BH⁵⁺ at a bond length of 0.25: a two-sided bound from Temple's inequality, and the terms that raise the lower bound

An electron moves around two fixed nuclei on the z axis: A, of charge 5, at z = −0.125, and B, of charge 1, at z = 0.125. The boron nucleus is A, not B. The electron's distances are a from A and b from B. E is the ground-state energy. In atomic units, without the constant Coulomb energy between A and B,
  H = −∇²/2 + V, with V = −5/a − 1/b.
The task is to bound E from both sides, without a basis set. Proved bounds are rounded outwards at each step, starting from unrounded values. The window and the final percentages come from the printed energies, and a number after “at most” is rounded up.

The configurations are |a − b| ≤ 0.25 ≤ a + b. Let c = (a² + b² − 0.0625)/(2ab), the cosine of the angle between the directions to A and B. The lowest state is unique and has no nodes, so it is a function of a and b. With Δ = ∇²,
  |∇a|² = 1, |∇b|² = 1, ∇a·∇b = c, Δa = 2/a, Δb = 2/b.

Let E₁ be the next level among states of this form, or the start of their continuum if there is none. On these states (H − E)(H − E₁) ≥ 0, as no level lies between. For a trial state with mean ⟨H⟩ < E₁ and variance σ² = ⟨H²⟩ − ⟨H⟩², that gives
  ⟨H⟩ − σ²/(E₁ − ⟨H⟩) ≤ E ≤ ⟨H⟩ (Temple's inequality).
E₁ may be replaced by a proved lower bound that is still above ⟨H⟩, but not by a variational estimate, which is too high. So first bound E₁ from below.

Give the nuclei shares κ₁ and κ₂ of the kinetic energy, with κ₁ + κ₂ = 1. The two parts are hydrogen-like, with levels −25/(2κ₁n²) and −1/(2κ₂n²) for n ≥ 1. At the best split, these add up to −(5/n₁ + 1/n₂)²/2. By Weyl's inequality, n₁ = n₂ = 1 bounds the lowest level, and n₁ = 2, n₂ = 1 the second. This proves E₁ ≥ −6.125.

That argument ignores how much the two nuclei's lowest orbitals overlap. The Birman–Schwinger principle uses it. Let T = (k² − ∇²)/2. The eigenvalues of T⁻¹(1/a) are 1/(kn) for n ≥ 1, and the largest belongs to the Sturmian exp(−ka). So in the inner product ⟨f|T|g⟩,
  kT⁻¹(5/a + 1/b) ≤ 3 + (5Π₁ + Π₂)/2,
where Π₁ and Π₂ project on the two nuclei's Sturmians. Their overlap is O = (1 + w) exp(−w), with w = 0.25k, so the second largest eigenvalue of 5Π₁ + Π₂ is Λ = 3 − √(4 + 5O²). At most one level lies below −k²/2 if 3 + Λ/2 ≤ k. Iterate, working from unrounded values and rounding k up:
  k | O | Λ | 3 + Λ/2
  3.5 | 0.7816 | 0.3439 | 3.1720
  3.18 | 0.8106 | 0.3009 | 3.1504
  3.16 | 0.8124 | 0.2982 | 3.1491
  3.15 | 0.8133 | 0.2968 | 3.1484
The condition holds at k = 3.15, which proves E₁ ≥ −5.0.

The better of these is E₁ ≥ −5. Now take ψ = P exp(−S). For any function g,
  H(g exp(−S)) = (Wg + ∇S·∇g − Δg/2) exp(−S), with W = V + ΔS/2 − |∇S|²/2.
The variance is the mean square of Hψ/ψ − ⟨H⟩, the deviation of the local energy. Each round shows how much of it lies in a few regions, but chooses its term by scanning a fixed list of 18 terms for P and 3 for S. A constant in a denominator is tried at two values, and the better is used. Terms are ranked by the lower bound that they give. The best term, one of the next four, the one with the lowest ⟨H⟩ and a few drawn at random are shortlisted and optimized more thoroughly, and the best of them is kept. A large variational calculation, which is no part of the proof, is done first to set the regions and the constants, to measure gains and to judge when to stop.
The tables below are only computed. Those of the shortlists use unrounded values, and leave out near-ties with the best. For each state that is kept, P is optimized again after S is rounded, and ⟨H⟩ and σ² are enclosed by quadrature with rigorous error bounds.

Start with S = 4.93a + 0.6b and P = 1. The local energy is
  W = −0.07/a − 0.4/b − 12.33245 − 2.958c,
so its mean and variance follow from those of its terms, which are shown rounded:
  term | mean | covariances with the terms so far
  1/a | 5.29107 | 26.908
  1/b | 3.56681 | 1.688, 6.6252
  c | 0.601786 | −0.9065, −0.6183, 0.17492
Then ⟨H⟩ ≈ −15.90963 and σ² ≤ 0.979. Temple's correction is at most 0.979/10.9 ≤ 0.0899, which proves −15.9996 ≤ E ≤ −15.9096.

Round 1. Of four regions, which may overlap, those with the most variance are:
  region | probability | share of σ² | mean deviation there
  a < 0.1 | 9% | 23% | 0.3
  b < 0.1 | 2% | 45% | −2.7
  c < −0.1 | 9% | 42% | 1.4
With S = αa + βb, some shortlisted terms for P have these values of ∇S·∇g − Δg/2:
  g = b: −1/b + β + αc
  g = (a − b)⁶: −6(a − b)⁵/a + 6(a − b)⁵/b + 30(a − b)⁴(c − 1) + 6α(1 − c)(a − b)⁵ + 6β(a − b)⁵(c − 1)
  g = 1/(1 + b)³: 3/(b(1 + b)⁴) − 3β/(1 + b)⁴ − 3αc/(1 + b)⁴ − 6/(1 + b)⁵
  g = (a − b)²: −2(a − b)/a + 2(a − b)/b + 2(c − 1) + 2α(1 − c)(a − b) + 2β(a − b)(c − 1)
  g = (a + b)²: −2(a + b)/a − 2(a + b)/b − 2(1 + c) + 2α(1 + c)(a + b) + 2β(1 + c)(a + b)
With all the parameters optimized again for each shortlisted term:
  term | its coefficient | ⟨H⟩ | σ² | lower bound
  b in P | no gain (meaning under about 1% of what is left to gain)
  (a − b)⁶ in P | 38 | −15.91246 | 0.642 | −15.9713
  1/(1 + b)³ in P | 0.43 | −15.87918 | 0.876 | −15.9597
  (a − b)² in S | −0.56 | −15.91454 | 0.0861 | −15.9224
  (a − b)² in P | 0.57 | −15.91454 | 0.0842 | −15.9222
  (a + b)² in P | no gain
Keep (a − b)² in P. Rounded, S = 4.76a + 0.67b and P = 1 + 0.57(a − b)².
Then ⟨H⟩ ≈ −15.914810 and σ² ≤ 0.0815. Temple's correction is at most 0.0815/10.9 ≤ 0.00748, which proves −15.92229 ≤ E ≤ −15.91480.

Round 2. Of four regions, which may overlap, those with the most variance are:
  region | probability | share of σ² | mean deviation there
  a < 0.1 | 9% | 18% | −0.24
  a > 0.5 | 10% | 22% | 0.40
  c < −0.1 | 8% | 20% | 0.16
With S = αa + βb, some shortlisted terms for P have these values of ∇S·∇g − Δg/2:
  g = 1/(1 + a + b): 1/(a(1 + a + b)²) + 1/(b(1 + a + b)²) − α(1 + c)/(1 + a + b)² − β(1 + c)/(1 + a + b)² − 2(1 + c)/(1 + a + b)³
  g = a: −1/a + α + βc
  g = 1/(a + b): 1/(a(a + b)²) + 1/(b(a + b)²) − α(1 + c)/(a + b)² − β(1 + c)/(a + b)² − 2(1 + c)/(a + b)³
With all the parameters optimized again for each shortlisted term:
  term | its coefficient | ⟨H⟩ | σ² | lower bound
  1/(1 + a + b) in P | −0.18 | −15.917165 | 0.0306 | −15.91997
  a in P | −0.57 | −15.915009 | 0.0475 | −15.91936
  1/(a + b) in P | −0.0040 | −15.916798 | 0.0376 | −15.92024
  (a − b)³ in S | −0.38 | −15.914654 | 0.0553 | −15.91972
  1/(1 + b)³ in P | −0.053 | −15.915657 | 0.0653 | −15.92163
Keep a in P, although 1/(1 + a + b) in P gives a lower ⟨H⟩. Rounded, S = 4.2a + 0.65b and P = 1 + 0.57(a − b)² − 0.554a.
Then ⟨H⟩ ≈ −15.915485 and σ² ≤ 0.0427. Temple's correction is at most 0.0427/10.9 ≤ 0.00392, which proves −15.91941 ≤ E ≤ −15.91548.

Round 3. Of four regions, which may overlap, those with the most variance are:
  region | probability | share of σ² | mean deviation there
  b < 0.1 | 2% | 16% | 0.18
  a > 0.5 | 9% | 39% | −0.26
  c < −0.1 | 8% | 21% | 0.19
With S = αa + βb, some shortlisted terms for P have these values of ∇S·∇g − Δg/2:
  g = 1/(1 + b): 1/(b(1 + b)²) − β/(1 + b)² − αc/(1 + b)² − 1/(1 + b)³
  g = 1/(1 + b)²: 2/(b(1 + b)³) − 2β/(1 + b)³ − 2αc/(1 + b)³ − 3/(1 + b)⁴
With all the parameters optimized again for each shortlisted term:
  term | its coefficient | ⟨H⟩ | σ² | lower bound
  (a − b)⁶ in P | no gain
  (a − b)² in S | −1.3 | −15.916677 | 0.0264 | −15.91910
  1/(1 + b) in P | −0.26 | −15.915639 | 0.0314 | −15.91851
  1/(1 + a + b) in P | −0.15 | −15.916205 | 0.0269 | −15.91867
  1/(1 + b)² in P | −0.091 | −15.915539 | 0.0365 | −15.91888
Keep 1/(1 + b) in P, although (a − b)² in S gives a lower ⟨H⟩. Rounded, S = 4.1a + 0.9b and P = 1 + 0.55(a − b)² − 0.49a − 0.24/(1 + b).
Then ⟨H⟩ ≈ −15.915505 and σ² ≤ 0.0331. Temple's correction is at most 0.0331/10.9 ≤ 0.00304, which proves −15.91855 ≤ E ≤ −15.91550.

Round 4. Of four regions, which may overlap, those with the most variance are:
  region | probability | share of σ² | mean deviation there
  b < 0.1 | 2% | 11% | 0.10
  a > 0.5 | 9% | 66% | −0.34
  c < −0.1 | 8% | 10% | 0.11
With S = αa + βb, some shortlisted terms for P have these values of ∇S·∇g − Δg/2:
  g = 1/(0.2 + b): 1/(b(0.2 + b)²) − β/(0.2 + b)² − αc/(0.2 + b)² − 1/(0.2 + b)³
With all the parameters optimized again for each shortlisted term:
  term | its coefficient | ⟨H⟩ | σ² | lower bound
  1/(1 + b)² in P | 0.19 | −15.916468 | 0.0171 | −15.91803
  (a − b)² in S | 0.23 | −15.916468 | 0.0201 | −15.91831
  1/(0.2 + b) in P | 0.0043 | −15.916168 | 0.0208 | −15.91807
Keep 1/(1 + b)² in P. Rounded, S = 4.04a + 1.1b and P = 1 + 0.44(a − b)² − 0.392a − 0.639/(1 + b) + 0.183/(1 + b)².
Then ⟨H⟩ ≈ −15.916418 and σ² ≤ 0.0178. Temple's correction is at most 0.0178/10.9 ≤ 0.00164, which proves −15.91806 ≤ E ≤ −15.91641.

Round 5. Of four regions, which may overlap, those with the most variance are:
  region | probability | share of σ² | mean deviation there
  a < 0.1 | 9% | 11% | 0.02
  a > 0.5 | 9% | 69% | −0.23
  c < −0.1 | 8% | 11% | 0.09
With S = αa + βb, some shortlisted terms for P have these values of ∇S·∇g − Δg/2:
  g = 1/(0.2 + b)²: 2/(b(0.2 + b)³) − 2β/(0.2 + b)³ − 2αc/(0.2 + b)³ − 3/(0.2 + b)⁴
With all the parameters optimized again for each shortlisted term:
  term | its coefficient | ⟨H⟩ | σ² | lower bound
  (a − b)²/(a + b) in P | −0.0065 | −15.9168204 | 0.0127 | −15.917982
  (a − b)/(a + b) in P | 0.0039 | −15.9167077 | 0.0117 | −15.917780
  1/(a + b) in P | −0.0015 | −15.9170989 | 0.00482 | −15.917540
  1/(0.2 + b)² in P | 0.000080 | −15.9164120 | 0.0176 | −15.918023
Keep 1/(a + b) in P. Rounded, S = 4.18a + 1.13b and P = 1 + 0.37(a − b)² − 0.304a − 0.787/(1 + b) + 0.2836/(1 + b)² − 0.00152/(a + b).
Then ⟨H⟩ ≈ −15.9170947 and σ² ≤ 0.00489. Temple's correction is at most 0.00489/10.9 ≤ 4.49×10⁻⁴, which proves −15.917544 ≤ E ≤ −15.917094.

Round 6. Of four regions, which may overlap, those with the most variance are:
  region | probability | share of σ² | mean deviation there
  b < 0.1 | 2% | 7% | 0.06
  a > 0.5 | 9% | 77% | −0.12
  c < −0.1 | 8% | 8% | 0.035
With S = αa + βb, some shortlisted terms for P have these values of ∇S·∇g − Δg/2:
  g = b²: −3 + 2βb + 2αbc
  g = 1/(0.3 + a + b): 1/(a(0.3 + a + b)²) + 1/(b(0.3 + a + b)²) − α(1 + c)/(0.3 + a + b)² − β(1 + c)/(0.3 + a + b)² − 2(1 + c)/(0.3 + a + b)³
  g = a²: −3 + 2αa + 2βac
  g = (a − b)⁴: −4(a − b)³/a + 4(a − b)³/b + 12(a − b)²(c − 1) + 4α(1 − c)(a − b)³ + 4β(a − b)³(c − 1)
With all the parameters optimized again for each shortlisted term:
  term | its coefficient | ⟨H⟩ | σ² | lower bound
  b² in P | 0.025 | −15.9173338 | 0.00195 | −15.917513
  1/(0.3 + a + b) in P | −0.0044 | −15.9170641 | 0.00509 | −15.917530
  a² in P | 0.015 | −15.9172208 | 0.00340 | −15.917532
  (a − b)⁴ in S | −0.13 | −15.9170402 | 0.00526 | −15.917522
  1/(0.2 + b)² in P | no gain
  (a − b)⁴ in P | 0.078 | −15.9170502 | 0.00511 | −15.917519
Keep b² in P. Rounded, S = 4.14a + 1.17b and P = 1 + 0.385(a − b)² − 0.326a − 0.756/(1 + b) + 0.255/(1 + b)² − 0.0015/(a + b) + 0.026b².
Then ⟨H⟩ ≈ −15.9173358 and σ² ≤ 0.00196. Temple's correction is at most 0.00196/10.9 ≤ 1.80×10⁻⁴, which proves −15.917516 ≤ E ≤ −15.917335.
Only six rounds were planned, so stop here.

The window is 1.8×10⁻⁴ wide, at most 1.2×10⁻⁵ of the binding energy below the continuum at 0. The large variational calculation gives E ≈ −15.917413 and E₁ ≤ −4.5 (computed). So 57% of the window lies below E, and a better bound on E₁ could cut Temple's correction by at most 5%.